Four electrons on a sphere around a monopole

Four electrons move on a continuous sphere of radius R = 2 bohr, pierced evenly by three flux quanta (all Landau levels, no Zeeman term). In units of R and ħ²/mR², and with kinetic momenta π, H = Σ½πᵢ² + ΣV over six pairs, with V = 2/r along the chord r. E is the lowest level with S = 0, L = 4.

Bounds are rounded outwards (lower ones down, upper ones up). Gaps come from the printed numbers.

Shells l = 3/2, 5/2, 7/2, 9/2, … have energies 0.75, 3.25, 6.75, 11.25, … This symmetry first occurs in the configuration (3/2)⁴, and has 1, 3, 8, 4, 6, 15, 3, … multiplets at kinetic energies 3, 5.5, 8, 9, 10.5, 11.5, 13, … So r ≤ 2 gives E ≥ 3 + 6 × 1 = 9.

In Legendre polynomials 1/r = ΣPₖ and r = 4/3 − (4/5)P₁ − (4/21)P₂ − (4/45)P₃ − … By exchange symmetry and angular momentum J, that state and the first of some other symmetries have these numbers of pairs.
pair | J | ⟨1/r⟩ = ⟨P₀⟩ + ⟨P₁⟩ + … | ⟨r⟩ | S = 0, L = 4 | S = 1, L = 3 | S = 1, L = 2 | S = 1, L = 1
(3/2)², antisymmetric | 0 | 1 − 3/5 + 1/5 − 1/35 = 4/7 | 16/9 | 0 | 1/2 | 1 | 1/2
(3/2)², antisymmetric | 2 | 1 − 3/25 − 3/25 − 1/175 = 132/175 | 2288/1575 | 3 | 7/2 | 3 | 7/2
(3/2)², symmetric | 1 | 1 − 11/25 + 1/25 + 3/175 = 108/175 | 176/105 | 2/5 | 3/10 | 3/5 | 13/10
(3/2)², symmetric | 3 | 1 + 9/25 + 1/25 + 1/1225 = 1716/1225 | 2288/2205 | 13/5 | 17/10 | 7/5 | 7/10
For S = 0, L = 4, first order is 3 + 2 × (2.2629 + 0.2469 + 3.6421), so E ≤ 15.304. Bazley's V ≥ Π(ΠV⁻¹Π)⁻¹Π, with Π projecting on this configuration, puts 1/⟨r⟩ for ⟨1/r⟩, giving 3 + 2 × (2.0651 + 0.2386 + 2.5057) ≈ 12.619, but the untouched levels start at 5.5, so only that much is proved.

Projecting V + c on all products under a kinetic cut leaves the others above cut − 6c. For example 1/(V + 1.9) ≈ 0.283 − 0.0926P₁ − 0.0484P₂ − 0.0294P₃ − … Against Rayleigh–Ritz there, relative to the Coulomb shift 10.6:
cut | multiplets | c | lower | upper | gap | time
8 | 4 | 0 | 8.000 | 14.231 | 59% | 20 ms
11.5 | 22 | 0 | 11.500 | 13.761 | 21% | 0.096 s
16 | 74 | 0.4 | 13.342 | 13.612 | 2.5% | 0.30 s
20 | 160 | 1 | 13.393 | 13.575 | 1.7% | 0.48 s
25.5 | 342 | 1.9 | 13.422 | 13.560 | 1.3% | 2.2 s
At the last cut c = 0 would give 13.395. Altogether 13.422 ≤ E ≤ 13.560. In the trial state's main configurations, the projected (and trial) state has weight 0.740 (0.701) in (3/2)⁴, 0.206 (0.224) in (3/2)³(5/2), 0.028 (0.038) in (3/2)²(5/2)², 0.012 (0.015) in (3/2)³(7/2) and 0.006 (0.009) in (3/2)²(5/2)(7/2), and its pairs average P₁ ≈ −0.111 (−0.119), P₂ ≈ −0.066 (−0.074) and P₃ ≈ −0.013 (−0.017).

The same method encloses those other symmetries' lowest levels.
symmetry | first in | first order | lowest level | against E
S = 1, L = 3 | (3/2)⁴ | 3 + 2 × (0.2857 + 2.6400 + 0.1851 + 2.3814) ≈ 13.984 | [12.68, 12.84] | 0.582 to 0.880 below
S = 1, L = 2 | (3/2)⁴ | 3 + 2 × (0.5714 + 2.2629 + 0.3703 + 1.9611) ≈ 13.331 | [12.32, 12.45] | 0.972 to 1.240 below
S = 1, L = 1 | (3/2)⁴ | 3 + 2 × (0.2857 + 2.6400 + 0.8023 + 0.9806) ≈ 12.417 | [11.848, 11.920] | 1.502 to 1.712 below